Bounds on the magnetization of the depleted Kondo model on the stub chain at n = 7/6

Spin-½ electrons move on an infinite one-dimensional lattice with sites A, B and C in each cell. Each site i of kind B or C also has a localized spin ½, labelled i′. Each cell's bonds, with the far end's cell offset in brackets, are of two types:
  α (backbone): A–B, B–A(1)
  β (stubs): A–C
Coordination numbers are 3 for A, 2 for B, and 1 for C.

  H = −Σ_bonds t T_ij + Σ_sites J_K S_i·S_i′,

with T_ij = Σ_σ (c†_iσ c_jσ + h.c.), n_i = n_i↑ + n_i↓ and S_i the spin at i. Here t = 1; J_K = 0 on A; J_K = −2 on B and C. There are n = 7/6 electrons per site, or 7/2 per cell. Let m be twice the total Sᶻ per site, and e(m) the lowest energy per site at that m. How large can m be in a ground state, with and without a field term −b m?

Bounds are rounded outwards (lower ones down, upper ones up), the lines' intercepts down and trial values Φ up; a tiny safety margin can shift even round values. Percentages come from the printed numbers, and the percentage of saturation is rounded up.

Lower bounds come from Anderson's argument. In a symmetry-averaged state equivalent terms have equal means, so one cell of H − μ Σ n_i − 2bSᶻ has the same mean as any cluster operator h with the same total coefficient for each type of term. That mean is at least the lowest level of h over all particle numbers. The coefficients are optimized on the sites A0 B0 C0, and then on A0 B0 A1 B1 C1, there with T_ij and S_i·S_j allowed on further pairs, in 3 s a point. Sites are named by position, so B1 is site B of cell 1. Upper bounds are from matrix-product states of bond dimension up to 56. The gap between the two is given relative to the energy 0.918 that the lowest trial state gains over uncorrelated sites, filled at random so as to minimize just the on-site terms. These have energy −0.333.

At m = 1/6, with sites numbered from 1 as listed, the coefficients on three sites, at μ = 0.396 and b = 0, round to
  h = −2 T_12 − T_13 − 2 S_2·S_2′ − 2 S_3·S_3′ − 0.396 n_1 − 0.396 n_2 − 0.396 n_3.
With 0, 1, 2, … electrons the lowest levels are about 0.00, −2.90, −5.42, −6.216, −6.216, −4.48, −2.38. The proved minimum gives e ≥ [−6.2157 + 0.396 × 3.5]/3 ≥ −1.610.

At m = 7/6, the coefficients on three sites, at μ = 1.014 and b = 1.014, round to
  h = −2 T_12 − T_13 − 2 S_2·S_2′ − 2 S_3·S_3′ − 1.014 n_1 − 1.014 n_2 − 1.014 n_3 − 2.028 Sᶻ_1 − 2.028 Sᶻ_2 − 2.028 Sᶻ_2′ − 2.028 Sᶻ_3 − 2.028 Sᶻ_3′.
The levels are about −2.03, −6.56, −9.08, −11.112, −11.112, −10.61, −8.11. The proved minimum gives e ≥ [−11.1121 + 1.014 × 3.5 + 1.014 × 3.5]/3 ≥ −1.339.

The table's other lower bounds, including all those on 5 sites, come from separate certificates that are not shown. Unless stated otherwise, what follows uses the better lower bound in each row. Full polarization is m = 3/2. Each certificate holds at every m, as a line of slope b below e(m).
m | lower bound, 3 sites | lower bound, 5 sites | upper bound | gap | the better bound's line
0 | −1.610 | −1.307 | −1.251 | 6.1% | −1.307
1/6 | −1.610 | −1.307 | −1.251 | 6.1% | −1.307
1/2 | −1.611 | −1.307 | −1.251 | 6.1% | −1.307
5/6 | −1.603 | −1.307 | −1.244 | 6.9% | −1.311 + 0.004m
7/6 | −1.339 | −1.172 | −1.124 | 5.2% | −2.163 + 0.849m
3/2 | −0.667 | −0.667 | −0.637 | 3.3% | –
At full polarization any large enough b will do, so no line is listed.

Without a field, no line may lie above a trial energy at the ground state's m. Here the state with m = 0 reaches −1.251, so m ≤ (−1.251 + 2.163)/0.849 ≤ 1.08. That is 72% of saturation at most. By convexity and spin reversal e(0) is the minimum, so full polarization costs at least −0.667 + 1.251 = 0.584 and at most −0.637 + 1.307 = 0.67 per site. To beat the state with m = 7/6, saturation needs b ≥ (−0.667 + 1.124)/(1/3) ≥ 1.371.

In a field, m minimizes e − bm. A line a + sm and a trial value Φ of e − bm then require a + (s − b)m ≤ Φ.
  At b = 0.2 the state with m = 5/6 reaches −1.410, so m ≥ (−1.410 + 1.307)/(0 − 0.2) ≥ 0.51 and m ≤ (−1.410 + 2.163)/(0.849 − 0.2) ≤ 1.17.
  At b = 0.3 the state with m = 5/6 reaches −1.494, so m ≥ (−1.494 + 1.307)/(0 − 0.3) ≥ 0.62 and m ≤ (−1.494 + 2.163)/(0.849 − 0.3) ≤ 1.22.
  At b = 0.5 the state with m = 7/6 reaches −1.707, so m ≥ (−1.707 + 1.307)/(0 − 0.5) ≥ 0.80 and m ≤ (−1.707 + 2.163)/(0.849 − 0.5) ≤ 1.31.
  At b = 0.7 the state with m = 7/6 reaches −1.940, so m ≥ (−1.940 + 1.307)/(0 − 0.7) ≥ 0.90.

Convexity also brackets the field that holds a given m between chords (lower limits under 0.01 are left out):
  m = 1/6: b ≤ (−1.244 + 1.307)/(2/3) ≤ 0.10
  m = 1/2: b ≤ (−1.244 + 1.307)/(1/3) ≤ 0.19
  m = 5/6: b ≤ (−1.124 + 1.307)/(1/3) ≤ 0.55
  m = 7/6: b ≥ (−1.172 + 1.244)/(1/3) ≥ 0.21 and b ≤ (−0.637 + 1.172)/(1/3) ≤ 1.61